A particle in a polyiamond of 38 triangles

·· ·· ▼A ▲B ▼C ▲D ·· ·· ··
▲E ▼F ▲G ▼H ▲I ▼J ▲K ·· ··
▼L ▲M ▼N ▲O ▼P ▲Q ▼R ▲S ▼T
▲U ▼V ▲W ▼X ▲Y ▼Z ▲a ·· ··
▼b ▲c ▼d ▲e ▼f ▲g ▼h ▲i ··
▲j ▼k ·· ·· ·· ·· ·· ▼l ··

These equilateral triangles of side 1 are joined along their common edges. Bound the lowest eigenvalue λ₁ of the continuum −∇² with hard walls. How fast do the bounds converge?

Bounds are rounded outwards (lower ones down, upper ones up), and the tabulated levels μ are rounded down. Gaps and errors come from the printed numbers.

The area is 19√3/2, so Faber–Krahn gives λ₁ ≥ 1.104. Along the three lattice directions, chord lengths ℓ are at most (6, 6, 5) in P; (6, 6, 4) in I; (6, 5, 4) in H, O and Q. Each chord costs at least π²/ℓ², |∇ψ|² is 2/3 of the three squared derivatives' sum, and no triangle, listed or not, has a smaller Σ1/ℓ² than the first, so λ₁ ≥ (2π²/3)(1/36 + 1/36 + 1/25) ≥ 0.6287.

Crouzeix–Raviart functions are linear on each triangle and match only at edge midpoints. Their lowest level μ obeys μu = 16u − 4s, where s sums u over the other edges of an edge's two triangles. By Collatz–Wielandt, the largest s/u for any positive u on the 46 inner edges bounds μ from below:

edge | u | s | s/u ≤
AB | 19 | 22 + 46 = 68 | 3.579
BC | 22 | 19 + 46 + 14 = 79 | 3.591
BH | 46 | 19 + 22 + 61 + 67 = 169 | 3.674
CD | 14 | 22 + 28 = 50 | 3.572
DJ | 28 | 14 + 57 + 32 = 103 | 3.679
EF | 15 | 15 + 40 = 55 | 3.667
EL | 15 | 15 + 39 = 54 | 3.600
FG | 40 | 15 + 61 + 71 = 147 | 3.675
GH | 61 | 46 + 40 + 71 + 67 = 224 | 3.673
GN | 71 | 40 + 61 + 70 + 90 = 261 | 3.677
HI | 67 | 46 + 61 + 57 + 82 = 246 | 3.672
IJ | 57 | 28 + 67 + 82 + 32 = 209 | 3.667
IP | 82 | 67 + 57 + 95 + 83 = 302 | 3.683
JK | 32 | 28 + 57 + 32 = 117 | 3.657
KR | 32 | 32 + 58 + 27 = 117 | 3.657
LM | 39 | 15 + 70 + 57 = 142 | 3.642
MN | 70 | 71 + 39 + 57 + 90 = 257 | 3.672
MV | 57 | 39 + 70 + 37 + 64 = 210 | 3.685
NO | 90 | 71 + 70 + 95 + 95 = 331 | 3.678
OP | 95 | 82 + 90 + 95 + 83 = 350 | 3.685
OX | 95 | 90 + 95 + 82 + 83 = 350 | 3.685
PQ | 83 | 82 + 95 + 58 + 69 = 304 | 3.663
QR | 58 | 32 + 83 + 69 + 27 = 211 | 3.638
QZ | 69 | 83 + 58 + 69 + 43 = 253 | 3.667
RS | 27 | 32 + 58 + 8 = 98 | 3.630
ST | 8 | 27 | 3.375
UV | 37 | 57 + 15 + 64 = 136 | 3.676
Ub | 15 | 37 + 18 = 55 | 3.667
VW | 64 | 57 + 37 + 82 + 59 = 235 | 3.672
WX | 82 | 95 + 64 + 59 + 83 = 301 | 3.671
Wd | 59 | 64 + 82 + 35 + 35 = 216 | 3.662
XY | 83 | 95 + 82 + 69 + 59 = 305 | 3.675
YZ | 69 | 69 + 83 + 59 + 43 = 254 | 3.682
Yf | 59 | 83 + 69 + 34 + 30 = 216 | 3.662
Za | 43 | 69 + 69 + 20 = 158 | 3.675
ah | 20 | 43 + 17 + 11 = 71 | 3.550
bc | 18 | 15 + 35 + 16 = 66 | 3.667
cd | 35 | 59 + 18 + 16 + 35 = 128 | 3.658
ck | 16 | 18 + 35 + 5 = 58 | 3.625
de | 35 | 59 + 35 + 34 = 128 | 3.658
ef | 34 | 59 + 35 + 30 = 124 | 3.648
fg | 30 | 59 + 34 + 17 = 110 | 3.667
gh | 17 | 20 + 30 + 11 = 61 | 3.589
hi | 11 | 20 + 17 + 3 = 40 | 3.637
il | 3 | 11 | 3.667
jk | 5 | 16 | 3.200

So μ ≥ 16 − 4×70/19 = 24/19, from MV, OP and OX. Liu's bound 1/λ₁ ≤ 1/μ + (0.1893h)² allows for what such functions miss on triangles of side h. With h = 1 it gives λ₁ ≥ 1.208. From above, take a continuous piecewise linear ψ with these values on the lattice with h = 1/2, where dots lie on the wall:

         ·   ·   ·   ·   ·
           ·   2   4   3   ·
     ·   ·   ·   7   8   5   ·
   ·   4   7  11  13  11   6   ·
 ·   4   9  14  17  16  12   5   ·   ·   ·
   ·   7  14  19  19  16   9   3   0   ·
     ·  11  17  20  18  12   ·   ·   ·
   ·   7  13  17  17  14   7   ·
 ·   3   8  12  14  12   8   4   ·
   ·   4   6   7   7   6   4   1   ·
     ·   2   ·   ·   ·   ·   ·   0   ·
   ·   0   ·                   ·   ·
 ·   ·   ·                       ·

With Σψ² = 6162 and Σψψ′ = 16709 over neighbouring pairs, λ₁ ≤ 32(18486 − 16709)/(18486 + 16709) ≤ 1.616. On finer meshes, the same two methods give:

h | edges | μ | lower | upper | gap/upper | time
1/2 | 206 | 1.4260 | 1.4080 | 1.6033 | 12% | 10 ms
1/4 | 868 | 1.470308 | 1.46548 | 1.53619 | 4.6% | 20 ms
1/8 | 3560 | 1.487949 | 1.48671 | 1.51352 | 1.8% | 50 ms
1/16 | 14416 | 1.49502 | 1.49470 | 1.50526 | 0.70% | 0.7 s (also bounding λ₂ to λ₅)

Given λ₂ ≥ 3.26 from the last mesh, Lehmann–Goerisch with 3329 quartic functions narrows this to 1.499927 ≤ λ₁ ≤ 1.499970.

Against λ₁ ≈ 1.49995, halving h divides the lower bound's error by 2.67, 2.60 and 2.52 in turn, and the upper bound's by 2.85, 2.67 and 2.56. The widest corners are 300°, where ψ grows as r^(3/5), so the factor should tend to 2^(6/5) = 2.30 rather than 4.